Two electrons on a sphere, between two solvable couplings

Two electrons on the surface of a sphere in ℝ³ have H = −½(∇₁² + ∇₂²) + V, with V = 25/r along the chord r, for unit radius. For a radius of 25 bohr the energy is E/625 hartree. E is the lowest level of symmetry ¹D°, whose states are functions of r times (x₁y₂ − x₂y₁)(z₁ − z₂) + (x₁z₂ − x₂z₁)(y₁ − y₂).

Bounds are rounded outwards (lower ones down, upper ones up), and λ's fraction of the way between the solvable couplings is rounded down. Relative errors come from the printed numbers.

Write the state as f(r) times the free state with orbital momenta 1 and 2. On f, H = 4 + K + V, and means ⟨…⟩ have the weight r⁵(4 − r²) on [0, 2]. Here Krᵏ = ¼k(k + 8) rᵏ − k(k + 4) rᵏ⁻². With V = λ/r and ε = E − 4, f = Σcₖrᵏ needs k(k + 4)cₖ = λcₖ₋₁ + [¼(k − 2)(k + 6) − ε]cₖ₋₂, with c₀ = 1.

To end at degree 4 the series needs ε = 12, and then c₁ = (1/5)λ, c₂ = −1 + (1/60)λ², c₃ = −(59/420)λ + (1/1260)λ³, c₄ = 7/32 − (9/1120)λ² + (1/40320)λ⁴ and c₅ = (167/10080)λ − (37/151200)λ³ + (1/1814400)λ⁵. The largest zero of c₅, λ² = 222 + √19224, λ ≈ 18.990804, gives the nodeless ground state f ≈ 1 + 3.798r + 5.011r² + 2.768r³ + 0.5466r⁴.

To end at degree 5 the series needs ε = 65/4, and then c₁ = (1/5)λ, c₂ = −65/48 + (1/60)λ², c₃ = −(997/5040)λ + (1/1260)λ³, c₄ = 975/2048 − (971/80640)λ² + (1/40320)λ⁴, c₅ = (1328053/29030400)λ − (1483/3628800)λ³ + (1/1814400)λ⁵ and c₆ = −1105/32768 + (2813683/1741824000)λ² − (533/62208000)λ⁴ + (1/108864000)λ⁶. The largest zero of c₆, λ ≈ 26.138561, gives likewise f ≈ 1 + 5.228r + 10.03r² + 9.003r³ + 3.827r⁴ + 0.6222r⁵.

ε(λ) is concave, being a minimum of linear functions, and λ = 25 lies at least 0.84071 of the way from 18.990804 to 26.138561, so ε ≥ 12 + 0.84071 × 17/4 ≥ 15.5730. The two exact states, used as trial states, give the tangents 12 + 6.009196 × 0.6008439 ≤ 15.61059 and 65/4 − 1.138561 × 0.5890494 ≤ 15.57934, whose slopes are their means of 1/r.

At λ = 25 itself, take ε = 15.53, the best from a scan, and stop at degree 5, working with exact coefficients and rounding only for display:
f ≈ 1 + 5r + 9.1225r² + 7.6982r³ + 3.0124r⁴ + 0.42813r⁵
(K + V − 15.53)f ≈ 0.06967r⁴ + 0.3083r⁵.
Both are positive, so Barta gives ε ≥ 15.53.
With 16.62 and degree 4:
f ≈ 1 + 5r + 9.0317r² + 7.3306r³ + 2.4474r⁴
(K + V − 16.62)f ≈ −0.1724r³ − 11.31r⁴.
Their signs differ everywhere, so the mean energy is lower and ε ≤ 16.62.

⟨Krᵏ⟩ = 0 and ⟨r⟩ = 32/21 give ⟨r²⟩ = 12/5, ⟨r³⟩ = 128/33, ⟨r⁴⟩ = 32/5, ⟨r⁵⟩ = 1536/143, ⟨r⁶⟩ = 128/7, ⟨r⁷⟩ = 2048/65 and ⟨r⁸⟩ = 384/7, and so on. So Barta's unrounded f has ⟨f²⟩ ≈ 8452.5, mean 15.53 + 0.04843394 and variance 9.404×10⁻⁵. The series ends at degree 6 with one change of sign at λ ≈ 21.86, where the second level is therefore at least 21, and it rises with λ, so Temple subtracts 9.404×10⁻⁵/(21 − 15.57843394).

Against the estimate ε ≈ 15.57842150 from 14 powers:
method | ε | relative error
chord | ≥ 15.5730 | 0.035%
series of degree 5 | ≥ 15.53 | 0.31%
Temple | ≥ 15.5784165 | 3.2×10⁻⁵%
better tangent | ≤ 15.57934 | 0.0059%
series of degree 4 | ≤ 16.62 | 6.7%
mean of Barta's f | ≤ 15.578434 | 8.0×10⁻⁵%
Hence 19.5784165 ≤ E ≤ 19.578434.